The second P° level of four bosons on a centre of charge 5, from its neighbours in Z

Four identical spinless bosons of unit mass and charge −1 move around a fixed charge Z = 5. In the continuum and in atomic units, H = Σᵢ(pᵢ²/2 − 5/rᵢ) + Σᵢ<ⱼ 1/rᵢⱼ. The sector P° has L = 1 and odd parity, with multiplets at E₁ ≤ E₂ ≤ …. Separate calculations give lower bounds on Y = E₁ + E₂ for two other values of the attracting charge Z, and for each two orthonormal trial states whose sums have kinetic energy at most T, ⟨Σ1/rᵢ⟩ at least A and repulsion at most B:
Z | Y ≥ | T | A | B
4 | −34.9199 | 34.7789 | 20.6075 | 12.8725
6 | −88.7027 | 88.6956 | 33.3115 | 22.4780
For Z = 5 it's also known that −29.5046 ≤ E₁ ≤ −29.3846.
What do these prove about E₂ at Z = 5, with no new integrals?

Bounds are rounded outwards (lower ones down, upper ones up), with square roots rounded up and Y/Z² down. Gaps come from the printed bounds.

E₂ isn't a minimum over states, but by Ky Fan's principle Y is a minimum over orthonormal pairs (in one component of each multiplet), so each row gives an upper bound T − 5A + B. Shrinking all lengths by s makes that s²T − s(5A − B), whose least value is −(5A − B)²/(4T).
From Z = 4: 5A − B = 90.1650, so Y ≤ −55.3861 as it stands, and Y ≤ −58.4386 at s ≈ 1.2963.
From Z = 6: 5A − B = 144.0795, so Y ≤ −55.3839 as it stands, and Y ≤ −58.5116 at s ≈ 0.8122.

Without repulsion the sector begins with 1s³2p at −40.625; 1s³3p at −38.8889, so Y ≥ −(229/72)Z² ≥ −79.5139. Gaps below are measured from −58.5116, relative to the 21.0023 between these two.

1. In lengths 1/Z, H/Z² has a unit attracting charge and a positive repulsion of strength 1/Z. So Y/Z² can only rise as Z falls, and Y ≥ (5/6)² × (−88.7027) ≥ −61.5991, a gap of 15%.
2. A minimum of linear functions of Z is concave, and lies above its chords. As 5 = (1/2)·4 + (1/2)·6, Y ≥ (1/2)(−34.9199) + (1/2)(−88.7027) ≥ −61.8113, a gap of 16%. Even −(229/72)Z² alone would lose (229/72) × 1 × 1 = 3.18 to this chord, against the 3.30 lost here.
3. Likewise Y/Z² is concave in 1/Z. As 1/5 = (2/5)/4 + (3/5)/6, Y ≥ 25[(2/5)(−2.1824938) + (3/5)(−2.4639639)] ≥ −58.7844, a gap of 1.3%.
4. By the dilation above, √(−Y) is a maximum of the linear functions (ZA − B)/(2√T), so it's convex in Z. Then √(−Y) ≤ (1/2) × 5.909307 + (1/2) × 9.418212, and Y ≥ −58.7333, a gap of 1.1%.
5. Its slope never exceeds the limit √(229/72), so Z = 4 alone gives √(−Y) ≤ 5.909307 + 1 × 1.783412, and Y ≥ −59.1780, a gap of 3.2%.

Thus −58.7333 ≤ Y ≤ −58.5116, by step 4. Subtracting the opposite bounds on E₁ gives −29.3487 ≤ E₂ ≤ −29.0070, and E₂ − E₁ ≥ 0.0359. Uncertified, an interpolation of separate variational energies at Z = 4, 6, 10 and 18 gives Y ≈ −58.5614, and step 4 with those energies as inputs gives −58.6388. So of the gap of 0.2217, about 0.0498 is in the borrowed trial states, 0.0774 in the chord and 0.0945 in the given lower bounds.